A ground-state mean from energy bounds: a multi-spin Ising model in a transverse field on an infinite chain

Each site has a spin ½ with Pauli matrices X, Y, Z, and a string is a product of these. H is the sum of h over all shifts of the site numbers. Its ground-state energy is e₀ for each copy of h. Enclose ⟨O⟩ in any ground state that those shifts leave unchanged, for
  (a) h = −Z₁Z₂Z₃ − 5X₁
    O = Z₁Z₂Z₃
  (b) h = −Z₁Z₂Z₃ − 4X₁
    O = Z₁Z₂Z₃
  (c) h = 4Z₁Z₂Z₃ − X₁
    O = X₁

Bounds are rounded outwards (lower ones down, upper ones up). Percentages come from the rounded numbers as printed.

(a) For an upper bound, take the state with X₁ = X₂ = 1, repeated every two sites. Only products of the fixed strings have nonzero means, so ⟨Z₁Z₂Z₃⟩ = ⟨Z₂Z₃Z₄⟩ = 0. The terms of h and of its shift by 1 give e₀ ≤ [−5 − 5]/2 = −5.

From here on, consider only states that H's shifts leave unchanged, so that a string and its shifts have the same mean. If K = h + λO has ⟨K⟩ ≥ L in every such state, then in a ground state λ⟨O⟩ is at least L minus the trial energy.

For λ = 1, K = −5X₁. On any set of mutually anticommuting strings P, Σ⟨P⟩² ≤ 1, because the operator Σ⟨P⟩P has the mean Σ⟨P⟩² and squares to that same number. These inequalities can be added with weights. The weighted sets
  1 × {X₁}
add up to ⟨X₁⟩² ≤ 1. By Cauchy–Schwarz, with each squared coupling divided by its coefficient in that sum,
  ⟨K⟩² ≤ 1·(25) = 25,
so ⟨O⟩ ≥ (−√25 + 5) ≥ 0.000.

For λ = −1, K = −2Z₁Z₂Z₃ − 5X₁. The weighted sets
  1 × {Z₁Z₂Z₃, X₁}
add up to ⟨Z₁Z₂Z₃⟩² + ⟨X₁⟩² ≤ 1. By Cauchy–Schwarz,
  ⟨K⟩² ≤ 1·(4 + 25) = 29,
so ⟨O⟩ ≤ (√29 − 5) ≤ 0.386.

Hence 0.000 ≤ ⟨O⟩ ≤ 0.386, which is 19% of [−1, 1]. Numerically (uncertified, on a ring of 12 sites) ⟨O⟩ ≈ 0.067.

(b) For an upper bound, take the state with X₁ = X₂ = 1, repeated every two sites. Then ⟨Z₁Z₂Z₃⟩ = ⟨Z₂Z₃Z₄⟩ = 0. The terms of h and of its shift by 1 give e₀ ≤ [−4 − 4]/2 = −4.

For λ = 1, K = −4X₁. The weighted sets
  1 × {X₁}
add up to ⟨X₁⟩² ≤ 1. By Cauchy–Schwarz,
  ⟨K⟩² ≤ 1·(16) = 16,
so ⟨O⟩ ≥ (−√16 + 4) ≥ 0.000.

For λ = −1, K = −2Z₁Z₂Z₃ − 4X₁. The weighted sets
  1 × {Z₁Z₂Z₃, X₁}
add up to ⟨Z₁Z₂Z₃⟩² + ⟨X₁⟩² ≤ 1. By Cauchy–Schwarz,
  ⟨K⟩² ≤ 1·(4 + 16) = 20,
so ⟨O⟩ ≤ (√20 − 4) ≤ 0.473.

Hence 0.000 ≤ ⟨O⟩ ≤ 0.473, which is 24% of [−1, 1]. Numerically ⟨O⟩ ≈ 0.085.

(c) For an upper bound, take the uniform mixture with Z₁Z₂Z₃ = Z₂Z₃Z₄ = −1, repeated every two sites. Then ⟨X₁⟩ = ⟨X₂⟩ = 0. The terms of h and of its shift by 1 give e₀ ≤ [4·(−1) + 4·(−1)]/2 = −4.

For λ = 1, K = 4Z₁Z₂Z₃. The weighted sets
  1 × {Z₁Z₂Z₃}
add up to ⟨Z₁Z₂Z₃⟩² ≤ 1. By Cauchy–Schwarz,
  ⟨K⟩² ≤ 1·(16) = 16,
so ⟨O⟩ ≥ (−√16 + 4) ≥ 0.000.

For λ = −1, K = 4Z₁Z₂Z₃ − 2X₁. The weighted sets
  1 × {Z₁Z₂Z₃, X₁}
add up to ⟨Z₁Z₂Z₃⟩² + ⟨X₁⟩² ≤ 1. By Cauchy–Schwarz,
  ⟨K⟩² ≤ 1·(16 + 4) = 20,
so ⟨O⟩ ≤ (√20 − 4) ≤ 0.473.

Hence 0.000 ≤ ⟨O⟩ ≤ 0.473, which is 24% of [−1, 1]. Numerically ⟨O⟩ ≈ 0.085.